Bose–Bose mixture on the Union Jack lattice at filling 1/4 + 1/4

Each site of the infinite Union Jack lattice (a square lattice of A sites, with a B site in every square joined to its corners) holds any number of bosons a and b, with n = n_a + n_b. An A site (1/2 of all) has 4 square bonds and 4 diagonal bonds, and a B site has 4 diagonal bonds.
H = −Σ_square K_ij − ½ Σ_diagonal K_ij + Σ u_i, with K_ij = a_i†a_j + ¼b_i†b_j + h.c. and u = 3n_a(n_a − 1) + 3n_b(n_b − 1) + 9n_a n_b.
Bound e, the lowest energy per site at mean density ⟨n_a⟩ = 1/4 and ⟨n_b⟩ = 1/4.

Bounds and percentage ranges are rounded outwards (lower ends down, upper ends up). Gaps and other percentages come from the printed numbers.

Anderson's bound writes H as a sum of overlapping cluster Hamiltonians h, each at least its lowest level. A chemical potential handles the density: replacing u by v = u + 3.4n_a + 0.8n_b shifts e by 1.05. Each h conserves N = Σ n, so small N can be diagonalized (levels at or near the minimum are rounded down, to certified floors). For the tail of large N, h is bounded by a sum of one-site floors, since K_ij ≤ κ_i + κ_j with κ = n_a + ¼n_b, and minimizing over the composition gives u ≥ 3n² − 3n. Of the coefficients of n_a and n_b, the lower is used for n.
A square bond has h = −K₁₂ + (1/6)(v₁ + v₂). On |a, b⟩, |ab, 0⟩ (symmetrized) it is [0.7, −5/4; −5/4, 2.2]. For N = 0…2 the lowest levels, with their (N_a, N_b), are 0, −0.4334 (1, 0), −0.428 (2, 0). For whole n the floor is 0.5n² − (14/15)n ≥ 0.6n − 16/15 on each end, so h ≥ 0.6N − 32/15, which is at least −0.3334 from N = 3 on.
A diagonal bond, from A to B, has h = −½K₁₂ + (1/12)v₁ + ¼v₂. On |0, ab⟩, |b, a⟩, |a, b⟩, |ab, 0⟩ it is [3.3, −1/8, −1/2, 0; −1/8, 11/12, 0, −1/2; −1/2, 0, 29/60, −1/8; 0, −1/2, −1/8, 1.1]. For N = 0…2 the lowest levels, with their (N_a, N_b), are 0, −0.0084 (0, 1), 0.18 (0, 2). For whole n the floor is 0.25n² − (7/15)n ≥ 0.3n − 8/15 on A and 0.75n² − 0.675n ≥ 0.3n − 0.225 on B, so h ≥ 0.3N − 91/120, which is at least 0.1416 from N = 3 on.
So e ≥ −1.05 − 0.4334 + 2 × (−0.0084) ≥ −1.501.

Trial states bound e from above. The best Gutzwiller product of one-site states that was found without phase separation has probabilities P(0), P(1), … ≈ 0.532, 0.422, 0.044, 0.002, <0.001, … with |⟨a⟩| = 0.61 and |⟨b⟩| = 0.30 on A, and 0.522, 0.471, 0.007, <0.001, … with |⟨a⟩| = 0.27 and |⟨b⟩| = 0.49 on B. From its unrounded amplitudes, on-site energy 0.1874 and hopping −1.1865 give e ≤ −0.999. Products of clusters of 2 and 1 sites, holding 1/4 of the square bonds, give −1.001. Those of 3 and 1 sites, holding 1/4 of the square bonds and 1/4 of the diagonal bonds, give −1.003. Separating the species, each at density 1/2, in a cluster product, gives 1/2 × (−1.738) + 1/2 × (−0.310), or e ≤ −1.024.

In the table, a cluster's bonds first have equal weights within a class, each with its share of its ends. Then each u, n_a, n_b and bond gets its own weight. The chemical potential is optimized for every entry. Sectors up to the listed N are certified one by one, on symmetric states, which hold the lowest level by Perron–Frobenius. Gaps from the reweighted bounds to −1.024 are relative to T = 1.26, the size of the hopping energy in the phase-separated state.
clusters | sites | N ≤ | states in the largest sector | e ≥ (equal) | e ≥ (reweighted) | gap | seconds
bonds | 2, 2 | 18 | 100 | −1.498 | −1.357 | 26% | 2
pairs of adjacent bonds of one class | 3, 3, 3 | 7 | 78 | −1.421 | −1.222 | 16% | 1
triangles | 3 | 5 | 32 | −1.228 | −1.228 | 16% | 0.08
two triangles on one bond | 4, 4 | 6 | 218 | −1.237 | −1.191 | 13% | 0.7

Once averaged over the lattice's symmetries, a state has the same ⟨n⟩, ⟨u⟩ and ⟨K⟩ throughout each class, and reweighting exploits that. The optimum of the equally weighted two triangles on one bond has these uncertified averages (leaving out a cluster whose bonds' best weights are nearly 0, where any missing share lies):
part | averages | its best share of the class's u or K
α: 2 A sites of degree 2 | ⟨n⟩ = 0.59, ⟨u⟩ = 0.27 | 0.41
β: 1 A site of degree 3 | ⟨n⟩ = 0.64, ⟨u⟩ = 0.40 | 0.59
γ: 1 B site of degree 3 | ⟨n⟩ = 0.18, ⟨u⟩ = 0.02 | 1.00
2 square bonds α–β | ⟨K⟩ = 1.19 | 1.00
2 diagonal bonds α–γ | ⟨K⟩ = 0.64 | 0.45
1 diagonal bond β–γ | ⟨K⟩ = 0.66 | 0.55
After reweighting, ⟨u⟩ = 0.26 on A sites, ⟨u⟩ = 0.02 on B sites, ⟨K⟩ = 0.84 on square bonds and ⟨K⟩ = 0.49 on diagonal bonds. Leaving the weights of n, of u or of the bonds unoptimized gives −1.195, −1.194 or −1.194. With all weights free, also making equivalent sites agree on every P(n) up to n = 4 adds nothing visible. Thus −1.191 ≤ e ≤ −1.024, and the Gutzwiller bound is too high by 1.9% to 16% of T.

With the hopping scaled by s, using reweighted two triangles on one bond:
s | e ≥ | Gutzwiller e ≤
1/4 | −0.256 | −0.199
1/2 | −0.547 | −0.440
3/4 | −0.863 | −0.710
5/4 | −1.527 | −1.302
3/2 | −1.869 | −1.616
2 | −2.567 | −2.269
As e is concave in s, the true hopping energy at s = 1 is at least (−2.567 + 1.024)/1 = −1.543 and at most (−1.024 + 0.256)/0.75 = −1.024.